When does a star of 5 + 1 relativistic bosons with masses 1 and 3 collapse?

In the 3D continuum, H = Σ √(pᵢ² + mᵢ²) − GΣ mᵢmⱼ/rᵢⱼ, with ħ = c = 1. The bosons are 5 of mass 1 (A) and 1 of mass 3 (B). Bound G*, the coupling beyond which H has no lower bound.

Final and intermediate bounds are rounded outwards (lower ones down, upper ones up), with each t rounded up. Gaps come from the printed bounds.

1. Sharing out the pairs. By Kato's inequality, √(p² + m²) ≥ |p| ≥ 2/(πr) about any point. Split each pair's attraction between its two ends, and call a particle's total its load. Then H ≥ 0 if G times every load is at most 2/π. In units of G, the strengths total 10 for AA and 15 for AB.
Split evenly, each A carries (10 + 0.5·15)/5 = 3.5 and B carries (0.5·15) = 7.5. So G* ≥ 2/(π·7.5) ≥ 0.0848.
If A takes 0.72 of AB, each A carries (10 + 0.72·15)/5 = 4.16 and B carries (0.28·15) = 4.2. So G* ≥ 2/(π·4.2) ≥ 0.1515.

2. A collapsing state. √(p² + m²) ≤ |p| + m, and e^(−ar) has ⟨|p|⟩ = 8a/(3π). Clouds from e^(−ar) and e^(−br) have ⟨1/r₁₂⟩ = ab(a² + 3ab + b²)/(a + b)³, which is 5a/8 at a = b. Put A in e^(−2λr) and B in e^(−3λr). The kinetic energy is at most the rest mass plus 104λ/(3π). The attraction is Gλ times 10·5·2/8 + 15·2·3·(2² + 3·2·3 + 3²)/5³ = 34.82. If that wins, ⟨H⟩ → −∞ as λ grows, so G* ≤ 104/(3π·34.82) ≤ 0.3170.

Result: 0.1515 ≤ G* ≤ 0.3170. Relative to the upper bound, 0.3170, the gaps are 73.2% (even split) and 52.2% (tuned split).

Below collapse, use √(p² + m²) ≥ t|p| + m√(1 − t²) with t ≥ πG·load/2, so that t|p| cancels each load. From above, ⟨√(p² + m²)⟩ ≤ √(⟨p²⟩ + m²). At G = 0.1, t = 0.654, 0.660 puts the lowest energy above 5·√(1 − 0.654²) + 3·√(1 − 0.660²) ≥ 6.036. Step 2's state at λ = 0.16 puts it below 5·√(0.32² + 1²) + √(0.48² + 3²) − 0.1·0.16·34.82 ≤ 7.731, against the rest mass 8.

Second case. The bosons are 5 of mass 1 (A) and 1 of mass 4 (B).

1. Sharing out the pairs. In units of G, the strengths total 10 for AA and 20 for AB.
Split evenly, each A carries (10 + 0.5·20)/5 = 4 and B carries (0.5·20) = 10. So G* ≥ 2/(π·10) ≥ 0.0636.
If A takes 0.75 of AB, each A carries (10 + 0.75·20)/5 = 5 and B carries (0.25·20) = 5. So G* ≥ 2/(π·5) ≥ 0.1273.

2. A collapsing state. Put A in e^(−2λr) and B in e^(−3λr). The kinetic energy is at most the rest mass plus 104λ/(3π). The attraction is Gλ times 10·5·2/8 + 20·2·3·(2² + 3·2·3 + 3²)/5³ = 42.26. If that wins, ⟨H⟩ → −∞ as λ grows, so G* ≤ 104/(3π·42.26) ≤ 0.2612.

Result: 0.1273 ≤ G* ≤ 0.2612. Relative to the upper bound, 0.2612, the gaps are 75.7% (even split) and 51.3% (tuned split).

At G = 0.09, t = 0.707, 0.707 puts the lowest energy above 5·√(1 − 0.707²) + 4·√(1 − 0.707²) ≥ 6.364. Step 2's state at λ = 0.18 puts it below 5·√(0.36² + 1²) + √(0.54² + 4²) − 0.09·0.18·42.26 ≤ 8.666, against the rest mass 9.

Third case. The bosons are 5 of mass 1 (A) and 1 of mass 6 (B).

1. Sharing out the pairs. In units of G, the strengths total 10 for AA and 30 for AB.
Split evenly, each A carries (10 + 0.5·30)/5 = 5 and B carries (0.5·30) = 15. So G* ≥ 2/(π·15) ≥ 0.0424.
If A takes 0.78 of AB, each A carries (10 + 0.78·30)/5 = 6.68 and B carries (0.22·30) = 6.6. So G* ≥ 2/(π·6.68) ≥ 0.0953.

2. A collapsing state. Put A in e^(−3λr) and B in e^(−5λr). The kinetic energy is at most the rest mass plus 160λ/(3π). The attraction is Gλ times 10·5·3/8 + 30·3·5·(3² + 3·3·5 + 5²)/8³ ≥ 88.183. If that wins, ⟨H⟩ → −∞ as λ grows, so G* ≤ 160/(3π·88.183) ≤ 0.1926.

Result: 0.0953 ≤ G* ≤ 0.1926. Relative to the upper bound, 0.1926, the gaps are 78.0% (even split) and 50.5% (tuned split).

At G = 0.07, t = 0.735, 0.726 puts the lowest energy above 5·√(1 − 0.735²) + 6·√(1 − 0.726²) ≥ 7.516. Step 2's state at λ = 0.13 puts it below 5·√(0.39² + 1²) + √(0.65² + 6²) − 0.07·0.13·88.183 ≤ 10.600, against the rest mass 11.